Relaxation rate of a kinetically constrained spin chain

In equilibrium the sites of an infinite chain independently hold 0 or 1, with probabilities 1/4 and 3/4. Site i is redrawn at rate 1 in the surroundings 0·01, 0·11, 1·00 and at rate 2 in the surroundings 0·00, 0·10, 1·11 (the dot is site i), and is frozen otherwise. Bound the generator's gap Δ.

All bounds are rounded outwards (lower ones down, upper ones up). The percentage width comes from the printed bounds, as does the percentage after “at least”, which is rounded down.

Minus the generator is H = Σhᵢ, where hᵢ = g(1 − average over site i), and the rate g depends on the context, which is written with a dot for that site. A site with 11 on its right is always mobile, so that string can spread to free any site, and only constants are invariant.

On 2 free sites (in parentheses) between fixed ones, the slowest blocks of H are
0(00,01,10,11)01: [[9,−3,−6,0], [−1,7,0,−6], [−2,0,2,0], [0,−2,0,2]]/4, characteristic polynomial x(x − 2)(2x² − 6x + 1), eigenvalues 0, (3 − √7)/2, 2, (3 + √7)/2
0(00,01,10,11)10: [[9,−6,−3,0], [−2,5,0,−3], [−1,0,1,0], [0,−1,0,1]]/4, characteristic polynomial x(x − 1)(2x² − 6x + 1), eigenvalues 0, (3 − √7)/2, 1, (3 + √7)/2
0(00,01,10,11)11: [[6,−3,−3,0], [−1,4,0,−3], [−1,0,7,−6], [0,−1,−2,3]]/4, eigenvalues 0, 1, 3/2, 5/2
1(00,01,10,11)00: [[9,−6,−3,0], [−2,2,0,0], [−1,0,4,−3], [0,0,−1,1]]/4, characteristic polynomial x(16x³ − 64x² + 59x − 8), eigenvalues 0, 0.163, 1.13, 2.71
1(00,01,10)01: [[6,−3,−3], [−1,1,0], [−1,0,1]]/4, eigenvalues 0, 1/4, 7/4
1(00,01,10,11)11: [[3,−3,0,0], [−1,7,0,−6], [0,0,6,−6], [0,−2,−2,4]]/4, characteristic polynomial x(8x³ − 40x² + 59x − 24), eigenvalues 0, 0.671, 1.70, 2.63

On 3 free sites, the slowest blocks of H are
0(000,001,010,011,100,101,110,111)01: [[15,−3,−6,0,−6,0,0,0], [−1,10,0,−6,0,−3,0,0], [−2,0,8,0,0,0,−6,0], [0,−2,0,5,0,0,0,−3], [−2,0,0,0,8,−3,−3,0], [0,−1,0,0,−1,2,0,0], [0,0,−2,0,−1,0,3,0], [0,0,0,−1,0,0,0,1]]/4, eigenvalues 0, 0.0838, 0.356, 1.04, 1.88, …
0(000,001,010,011,100,101,110,111)10: [[15,−6,−3,0,−6,0,0,0], [−2,8,0,−3,0,−3,0,0], [−1,0,7,0,0,0,−6,0], [0,−1,0,4,0,0,0,−3], [−2,0,0,0,8,−6,0,0], [0,−1,0,0,−2,9,0,−6], [0,0,−2,0,0,0,2,0], [0,0,0,−1,0,−2,0,3]]/4, eigenvalues 0, 0.0541, 1.02, 1.13, 2.07, …
1(000,001,010,011,100,101,110,111)01: [[12,−3,−6,0,−3,0,0,0], [−1,7,0,−6,0,0,0,0], [−2,0,2,0,0,0,0,0], [0,−2,0,8,0,0,0,−6], [−1,0,0,0,7,−3,−3,0], [0,0,0,0,−1,1,0,0], [0,0,0,0,−1,0,1,0], [0,0,0,−2,0,0,0,2]]/4, characteristic polynomial x(4x − 1)(128x⁶ − 1248x⁵ + 4440x⁴ − 6966x³ + 4506x² − 777x + 16), eigenvalues 0, 0.0237, 0.223, 1/4, 1.25, …

A short certificate, checked exactly, is M = 0.18{h₁,h₂} + 0.37{h₂,h₃} + 0.29{h₃,h₄} + 0.16{h₄,h₅} + 0.52{h₁,h₃} + 0.29{h₂,h₄} + 0.19{h₃,h₅} + 0.6{h₁,h₄} + 0.4{h₂,h₅} + {h₁,h₅} + ΣᵢΣ_P aᵢ(P) g(P) Pᵢ ≥ 0, where h = Σg(P) P, with one projector P for each context:
context | g | a₁, a₂, a₃, a₄, a₅ | g − Σa
0·00 | 2 | 0.25, 0.15, 0.6, 0.5, 0.34 | 0.16
0·01 | 1 | −0.13, 0.16, 0.32, 0.3, 0.19 | 0.16
0·10 | 2 | 0, 0.25, 0.8, 0.5, 0.29 | 0.16
0·11 | 1 | 0.15, 0.25, 0.3, 0.1, 0.04 | 0.16
1·00 | 1 | 0.06, 0.22, 0.35, 0.2, 0.01 | 0.16
1·11 | 2 | 0.5, 0.43, 0.57, 0.25, 0.09 | 0.16
The anticommutators have total weight 1 at each distance up to 4, as in H², and farther terms commute and have products ≥ 0. So the translates of M add up to at most H² − 0.16H, and Δ ≥ 0.16.

Upper bounds. A test function Σₓe^(ikx)uₓ gives Δ ≤ f/S, its Dirichlet form over its variance, per site. Below, [w] is 1 where the string w occurs and 0 elsewhere. For u = [10] at k = π, f sums probability × rate × |change|² over one direction of each move that contributes: 0(1→0)00 3/256 × 1/2 × 1; 0(1→0)01 9/256 × 1/4 × 1; 1(1→0)00 9/256 × 1/4 × 4; 1(1→0)11 81/256 × 1/2 × 1. S is the Fourier sum of the covariances at all distances, and both come from unrounded values. The best few distinct bounds from each length of string, with k the best multiple of π/2 or π/3 for each u:
u | mean | covariance at distance 0, 1, … | k | S | f | Δ ≤
[0] | 1/4 | 3/16 | 0 | 3/16 | 231/1024 | 77/64
[00] | 1/16 | 15/256, 3/256 | 0 | 21/256 | 57/512 | 19/14
[10] | 3/16 | 39/256, −9/256 | π | 57/256 | 213/1024 | 71/76
[001] | 3/64 | 183/4096, −9/4096, −9/4096 | 0 | 147/4096 | 21/512 | 8/7
[110] | 9/64 | 495/4096, −81/4096, −81/4096 | π/2 | 657/4096 | 621/4096 | 69/73
[1010] | 9/256 | 0.0339, −81/65536, 351/65536, −81/65536 | π | 3249/65536 | 783/16384 | 348/361
[11010] | 27/1024 | 0.0257, −0.000695, −0.000695, −0.000695, … | π/3 | 14553/524288 | 2295/65536 | 680/539
[101010] | 27/4096 | 0.00655, −0.0000435, 0.00119, −0.0000435, … | π | 0.00957 | 0.0113 | 1.19
Optimizing u on 2, 3, 7, 9 sites (2, 4, 64, 256 parameters, 0.5 s) gives Δ ≤ 0.894, 0.761, 0.542, 0.527 at k = π, 29π/48, 9π/16, 13π/24.

Lower bounds. Let εₘ be the least nonzero level of m consecutive terms with the worst fixed boundary. Terms more than 2 apart commute, so their products are ≥ 0, and ‖h‖ ≤ 2. Squaring the block and adding its translates, as Knabe did, then gives Δ ≥ (mεₘ − 2² × 2)/(m − 2), which no length below makes positive. More flexibly, a semidefinite program makes Σᵢⱼhᵢhⱼ/(m − |i − j|) − γΣhᵢ/m + Y⊗1 − 1⊗Y ≥ 0 on the block, where Y acts on the excited states of m − 1 terms, within each class of strings that they connect. Over all translates Y cancels and only distant products are missing, so H² ≥ γH and Δ ≥ γ.
m | largest matrix | εₘ ≥ | that boundary | unknowns in Y | γ | seconds
3 | 8 | 0.0237 | 1…01 | 42 | fails (≈ −0.21) | 0.02
4 | 16 | 0.0158 | 1…10 | 217 | 0.170 | 0.07
5 | 32 | 0.0200 | 1…10 | 960 | 0.462 | 0.5
6 | 64 | 0.0210 | 1…10 | 3968 | 0.502 | 12
7 | 128 | 0.0212 | 1…10 | – | not run | 0.06
8 | 256 | 0.0212 | 1…10 | – | not run | 0.3

What mattered at m = 5. Each version of that inequality is limited by a worst block state (uncertified), whose products at distance 0, 1, … add up to about the best γ, in units of its energy. With Y = 0 it has 1, 7, 40, 19, 33% of its energy on successive terms, whereas Y forces equal shares.
version | % of its energy in the leading contexts | products by distance | γ
Y = 0 | 0·01: 47, 1·00: 29, 0·10: 12, 1·11: 5, the rest: 7 | 1.223, −0.910, −0.745, 0.030, 0.003 | none
no products beyond distance 2 | 1·11: 53, 1·00: 19, 0·01: 14, 0·00: 5, the rest: 9 | 1.621, −0.449, −1.020 | 0.152
full | 1·11: 47, 1·00: 22, 0·01: 14, 0·11: 8, the rest: 9 | 1.560, −0.549, −0.665, 0.082, 0.034 | 0.462

So 0.502 ≤ Δ ≤ 0.527, a width of 4.7% of the upper bound. The level ε₈ ≤ 0.0213, with ≈0, <1, 1, 3, 17, 19, 54, 6% of its energy on successive terms, lies at least 95% below Δ: the ends put it inside the bulk gap.